The ground-state spin of Fe₆ as a sulfide-bridged octahedron

Sites 1, 3, 5 are Fe²⁺ (s = 2); sites 2, 4, 6 are Fe³⁺ (s = 5/2). H = Σ J Sᵢ·Sⱼ over 12 bonds (model values, cm⁻¹):
J = 400 on 2–4, 2–6, 4–6
J = 200 on 1–2, 1–6, 2–3, 3–4, 4–5, 5–6
J = 100 on 1–3, 1–5, 3–5
Without diagonalizing, which total spin from 1/2 to 27/2 has the least energy E(S)? M is the total Sᶻ.

Bounds are rounded outwards (lower ones down, upper ones up). Differences and the percentage come from the printed bounds.

Lieb–Mattis fails on the loop 1–2–3–1, with its 3 antiferromagnetic bonds. A best collinear state turns 2, 5 down and frustrates 1–3, 1–6, 3–4, 4–6, for an energy −14700 + 2×4900 = −4900 and |M| = 9/2. Others tie with it at |M| = 1/2.

S(A) sums the spins on the sites A, and a ⊗ b → c gives the sizes of two spins and of their sum. In a coupled state Sᵢ acts as gᵢS(A) (projection theorem), with g = 1 at first. Joining A to B adds the energy K times the product S(A)·S(B), where K = Σ J gᵢgⱼ over the bonds between them:
  Align S(1,4) to 9/2: g = 4/9 for s = 2 and 5/9 for s = 5/2.
  Align S(2,5) to 9/2: g = 4/9 for s = 2 and 5/9 for s = 5/2.
  Align S(3,6) to 9/2: g = 4/9 for s = 2 and 5/9 for s = 5/2.
  S(1,4) with S(3,6), 9/2 ⊗ 9/2 → 5: product (30 − 24.75 − 24.75)/2 = −9.75, K = 100×(4/9)×(4/9) + 2×200×(4/9)×(5/9) + 400×(5/9)×(5/9) = 19600/81, energy −63700/27; g scales by 1/2 and 1/2.
  S(1,3,4,6) with S(2,5), 5 ⊗ 9/2 → 1/2: product (0.75 − 30 − 24.75)/2 = −27, K = 2×200×(2/9)×(5/9) + 2×100×(2/9)×(4/9) + 2×400×(5/18)×(5/9) + 2×200×(5/18)×(4/9) = 19600/81, energy −19600/3.
So min E ≤ −63700/27 − 19600/3 < −8892.5, with S = 1/2. A matrix-product state certifies E(1/2) ≤ −8923. Any sector with a lower bound above that is out.

Split H − 700M into solvable pieces, whose minima add up to a lower bound. M′ is a piece's own M:
  50 S(1,2,3)² − 250M′ is least at spin 3/2: 50×3.75 − 250×(3/2) = −187.5; likewise S(1,5,6)² and S(3,4,5)²
  50 S(1,2,6)² − 200M′ is least at spin 1: 50×2 − 200×1 = −100; likewise S(2,3,4)² and S(4,5,6)²
  150 S(2,4,6)² − 50M′ is least at spin 1/2: 150×0.75 − 50×(1/2) = 87.5
Bonds in several pieces get their full J: 2×100 = 200 on 1–2; 300 + 100 = 400 on 2–4 (and bonds equivalent by symmetry). The pieces' fields total 2×250 + 200 = 700 on 1, 3, 5; 250 + 2×200 + 50 = 700 on 2, 4, 6. Subtract the squares' s(s+1) terms, 10575. The sum is −3×187.5 − 3×100 + 87.5 − 10575 = −11350, so at M = S, E(S) ≥ −11350 + 700S. That reaches −8923 at S ≈ 3.47, and excludes S ≥ 7/2.

A moment bound minimizes ⟨H⟩ requiring only ⟨O†O⟩ ≥ 0 for spin polynomials O of a given degree (at degree 3, scalars and vectors on connected sites), and that S² acts as S(S+1) in the moments used. Optimality adds two facts about a sector's lowest state: ⟨[H, Sᵢ·Sⱼ×Sₖ]⟩ = 0, and ⟨[O, [H, O]]⟩ ≥ 0 for O = Σ c Sᵢ·Sⱼ. Certified bounds on E(S) (costs are for S = 1/2), with a dash where one wasn't run:
S | multiplets | degree 1 (4 moments, <0.1 s) ≥ | degree 2 (30, <0.1 s) ≥ | + optimality (30, <0.1 s) ≥ | + degree 3 (154, 1 s) ≥ | trial ≤
1/2 | 160 | −10432.0 | −8938.8 | −8936.2 | −8929.2 | −8923.0
3/2 | 293 | −10168.8 | −8692.9 | −8692.5 | −8671.1 | −8662.9
5/2 | 381 | −9725.9 | −8277.4 | – | – | –
7/2 | 416 | −9096.1 | −7684.8 | – | – | –
At S = 1/2 the degree 3 minimization didn't converge, so that bound holds but may be needlessly low.
The spins not listed are already excluded.

Degree 1 removes none; degree 2 removes S = 3/2 and 5/2. E(1/2) is enclosed to 6.2 cm⁻¹ (0.069% of 8923). So the ground state has S = 1/2. The lowest level of another spin lies between −8671.1 + 8923 = 251.9 and −8662.9 + 8929.2 = 266.3 cm⁻¹ higher.

Uncertified, symmetrized ⟨Sᵢ·Sⱼ⟩ at S = 1/2 in the last relaxation (trial state in brackets), for one bond of each symmetry class: −2.94 (−2.94) on 1–2, −2.44 (−2.44) on 1–3, −3.88 (−3.88) on 2–4.